Building Bazley's bound for ¹Σ⁺, ³Σ⁺ and ³Π in Li₂H⁵⁺ (line with spacings R and 3R/2, R = 1 bohr)

Two electrons move in the continuum around fixed nuclei: H, Li(1) and Li(2) lie on a line in that order, with spacings R and 3R/2, where R = 1. In atomic units Ĥ = h₁ + h₂ + 1/r₁₂, with h = −∇²/2 − 1/r_H − 3/r_Li(1) − 3/r_Li(2). Energies omit the nuclear repulsion, 3/1 + 9/1.5 + 3/2.5 = 10.2. The point group is C∞v, of whose rotations about the z axis only multiples of 45° are used to sort the states. In each of the sectors ¹Σ⁺ (totally symmetric), ³Σ⁺ and ³Π (transforming like x), the levels are E₀ ≤ E₁ ≤ …, with each multiplet counted once. Which configurations carry the lower bound on E₀?

Bounds are rounded outwards (lower ones down, upper ones up). Gaps and percentages come from the printed numbers.

The states of h below −1.25 are counted by the eigenvalues above 1 of its Birman–Schwinger kernel. Expanding that in 1950 Sturmians, with a bound on the rest, shows that eigenvalue number 28 is at most 0.974, so there are only 27: 9×σ + 5×π + 3×δ + φ. Gaussian orbitals |i⟩ approximate those, and 3×π + 5×σ + δ more, marked °, allow for correlation. Bounds on their residuals prove h ≥ Σ eᵢ|i⟩⟨i| − 1.25(1 − P), where P projects on all 40. These are the main ones used below, with their radius about the centre of charge, their mean inverse distance from each kind of centre (which shows where they sit) and their e:

orbital | √⟨r²⟩ | ⟨1/r_H⟩ | ⟨1/r_Li(1)⟩ | ⟨1/r_Li(2)⟩ | e
1σ | 0.781 | 0.90 | 2.65 | 0.98 | −7.595
2σ | 1.08 | 0.53 | 1.10 | 2.70 | −6.792
3σ | 1.50 | 1.41 | 1.05 | 0.69 | −3.696
1π | 1.34 | 0.60 | 0.90 | 0.74 | −3.579
4σ | 1.6 | 0.60 | 1.03 | 0.77 | −3.110
5σ | 2.2 | 0.41 | 0.53 | 0.87 | −2.646
2π | 1.8 | 0.59 | 0.69 | 0.74 | −2.645
1δ | 2.1 | 0.45 | 0.56 | 0.51 | −2.133
6σ | 2.3 | 0.69 | 0.60 | 0.63 | −1.937
3π | 2.7 | 0.42 | 0.52 | 0.43 | −1.916
8σ | 3.0 | 0.36 | 0.48 | 0.45 | −1.637
9σ | 3.8 | 0.28 | 0.34 | 0.44 | −1.461
6π° | 2.0 | 0.58 | 1.07 | 0.68 | −1.042
10σ° | 2.0 | 0.89 | 0.84 | 1.48 | −1.000
12σ° | 1.9 | 0.67 | 2.01 | 1.20 | −0.520
13σ° | 2.2 | 0.52 | 1.27 | 1.58 | −0.312

Without repulsion a configuration has its bare energy, the sum of its e. A state with an electron outside P is only known to lie above −7.595 − 1.25 = −8.845, a ceiling on every bound from these orbitals. Bazley's projection restores part of the repulsion: by Cauchy–Schwarz, 1/r₁₂ is at least the operator that is (Q r₁₂ Q)⁻¹ on a set Q of configurations and 0 elsewhere, so that replacement lowers every level. A bound is set either by an eigenvalue of the matrix inside Q or by something left outside. Q starts from the lowest configuration. Each later step adds the lowest one outside if that holds the bound down, and otherwise the one that gains most at that step. The first few give a certificate: with their bare energies D on a diagonal and a rounded matrix M ≥ Q r₁₂ Q, completing squares in D + M⁻¹ − x leaves as many negative ones as there are eigenvalues below x. That is done with the exact M⁻¹ and shown rounded, without terms under 0.0005, and rounding M and x can leave it a little below the table's row for the same configurations. The conclusions use each table's last row, and not these short certificates.

¹Σ⁺ has 14·15/2 (σ⊗σ) + 8·9/2 (π⊗π) + 4·5/2 (δ⊗δ) + 1·2/2 (φ⊗φ) = 152 configurations. From above, 256 correlated Gaussians give −13.9798, which leaves 1.2102 to recover from bare (1σ)².

added to Q | its bare energy | bound set by | E₀ ≥ | recovered
(1σ)² | −7.595 − 7.595 = −15.190 | 1σ 2σ | −14.387 | 66.4%
1σ 2σ | −7.595 − 6.792 = −14.387 | Q's matrix | −14.125 | 88.0%
(2σ)² | −6.792 − 6.792 = −13.584 | Q's matrix | −14.102 | 89.9%
1σ 3σ | −7.595 − 3.696 = −11.291 | Q's matrix | −14.088 | 91.1%
1σ 4σ | −7.595 − 3.110 = −10.705 | Q's matrix | −14.078 | 91.9%
1σ 12σ° | −7.595 − 0.520 = −8.115 | Q's matrix | −14.071 | 92.5%
1σ 8σ | −7.595 − 1.637 = −9.232 | Q's matrix | −14.066 | 92.9%
all 152 |  | Q's matrix | −14.018 | 96.8%

For the first three, with x = −14.103:

rows of M | rows of M⁻¹, to four decimals | diagonal of D + M⁻¹ − x
0.909  −0.288  0.231 | 1.2335  0.2557  −0.2061 | 0.1465
−0.288  1.129  −0.323 | 0.2557  1.0308  0.2789 | 0.7468
0.231  −0.323  0.982 | −0.2061  0.2789  1.1585 | 1.6775

The quadratic form is about 1.678(v₃ − 0.123v₁ + 0.166v₂)² + 0.700(v₂ + 0.414v₁)² + 0.0011v₁². Outside Q nothing is below 1σ 3σ at −11.291, so E₀ ≥ −14.103, against the table's −14.102.

³Σ⁺ has 14·13/2 (σ⊗σ) + 8·7/2 (π⊗π) + 4·3/2 (δ⊗δ) = 125 configurations. From above, 256 correlated Gaussians give −13.7039, which leaves 0.6831 to recover from bare 1σ 2σ.

added to Q | its bare energy | bound set by | E₀ ≥ | recovered
1σ 2σ | −7.595 − 6.792 = −14.387 | Q's matrix | −13.758 | 92.1%
2σ 3σ | −6.792 − 3.696 = −10.488 | Q's matrix | −13.743 | 94.3%
1σ 5σ | −7.595 − 2.646 = −10.241 | Q's matrix | −13.739 | 94.9%
1σ 13σ° | −7.595 − 0.312 = −7.907 | Q's matrix | −13.736 | 95.3%
1σ 9σ | −7.595 − 1.461 = −9.056 | Q's matrix | −13.734 | 95.6%
2σ 6σ | −6.792 − 1.937 = −8.729 | Q's matrix | −13.732 | 95.9%
2σ 10σ° | −6.792 − 1.000 = −7.792 | Q's matrix | −13.728 | 96.5%
all 125 |  | Q's matrix | −13.714 | 98.5%

For the first three, with x = −13.74:

rows of M | rows of M⁻¹, to four decimals | diagonal of D + M⁻¹ − x
1.591  −0.296  −0.182 | 0.6508  0.0913  0.0463 | 0.0038
−0.296  2.042  0.132 | 0.0913  0.5044  −0.0217 | 3.7564
−0.182  0.132  2.298 | 0.0463  −0.0217  0.4401 | 3.9391

The quadratic form is about 3.939(v₃ + 0.012v₁ − 0.006v₂)² + 3.756(v₂ + 0.024v₁)² + 0.0010v₁². Outside Q nothing is below 1σ 3σ at −11.291, so E₀ ≥ −13.74, against the table's −13.739.

³Π has 14·8 (σ⊗π) + 8·4 (π⊗δ) + 4·1 (δ⊗φ) = 148 configurations. From above, 256 correlated Gaussians give −10.4287, which leaves 0.7453 to recover from bare 1σ 1π.

added to Q | its bare energy | bound set by | E₀ ≥ | recovered
1σ 1π | −7.595 − 3.579 = −11.174 | Q's matrix | −10.509 | 89.2%
1σ 3π | −7.595 − 1.916 = −9.511 | Q's matrix | −10.494 | 91.2%
1σ 6π° | −7.595 − 1.042 = −8.637 | Q's matrix | −10.484 | 92.6%
2σ 2π | −6.792 − 2.645 = −9.437 | Q's matrix | −10.477 | 93.5%
1π 4σ | −3.579 − 3.110 = −6.689 | Q's matrix | −10.471 | 94.3%
3σ 1π | −3.696 − 3.579 = −7.275 | Q's matrix | −10.470 | 94.5%
1π 1δ | −3.579 − 2.133 = −5.712 | Q's matrix | −10.468 | 94.7%
all 148 |  | Q's matrix | −10.442 | 98.2%

For the first three, with x = −10.485:

rows of M | rows of M⁻¹, to four decimals | diagonal of D + M⁻¹ − x
1.503  −0.339  −0.163 | 0.7039  0.1192  0.1079 | 0.0149
−0.339  2.623  −0.687 | 0.1192  0.4432  0.1777 | 1.4172
−0.163  −0.687  1.823 | 0.1079  0.1777  0.6251 | 2.4731

The quadratic form is about 2.473(v₃ + 0.044v₁ + 0.072v₂)² + 1.404(v₂ + 0.079v₁)² + 0.0014v₁². Outside Q nothing is below 2σ 1π at −10.371, so E₀ ≥ −10.485, against the table's −10.484.

Taking out of the full Q every configuration with an orbital of one symmetry lowers the bounds by:

orbitals | ¹Σ⁺ | ³Σ⁺ | ³Π
σ | 1.172 (to bare (1σ)²) | 0.673 (to bare 1σ 2σ) | 0.732 (to bare 1σ 1π)
π | 0.016 | 0.002 | 0.732 (to bare 1σ 1π)
δ | 0.001 | under 0.001 | 0.007
φ | under 0.001 | unused | under 0.001

The full bounds took 19 s. In the vector that attains each (uncertified), the slack comes from the projected repulsion and from replacing h by e. Those two parts reach from the unrounded bound up to that vector's own true energy, and so need not add up to the gap to the Gaussians' upper bound. That gap is also given relative to the ionization energy (the ion's ground energy, from a separate trial function, less this level's upper bound: −7.591 + 13.979 = 6.388 for ¹Σ⁺, −7.591 + 13.703 = 6.112 for ³Σ⁺, −7.591 + 10.428 = 2.837 for ³Π).

sector | leading weights | true − projected repulsion | ⟨h₁ + h₂⟩ − bare | gap
¹Σ⁺ | (1σ)² 0.755, 1σ 2σ 0.198, (2σ)² 0.042 | 0.9639 − 0.9261 = 0.0378 | 0.0075 | 0.0382 (0.60%)
³Σ⁺ | 1σ 2σ 0.998, 2σ 3σ 0.0010, 1σ 5σ 0.00027 | 0.6689 − 0.6655 = 0.0034 | 0.0062 | 0.0101 (0.17%)
³Π | 1σ 1π 0.977, 1σ 3π 0.0079, 1σ 2π 0.0059 | 0.7039 − 0.6961 = 0.0078 | 0.0075 | 0.0133 (0.47%)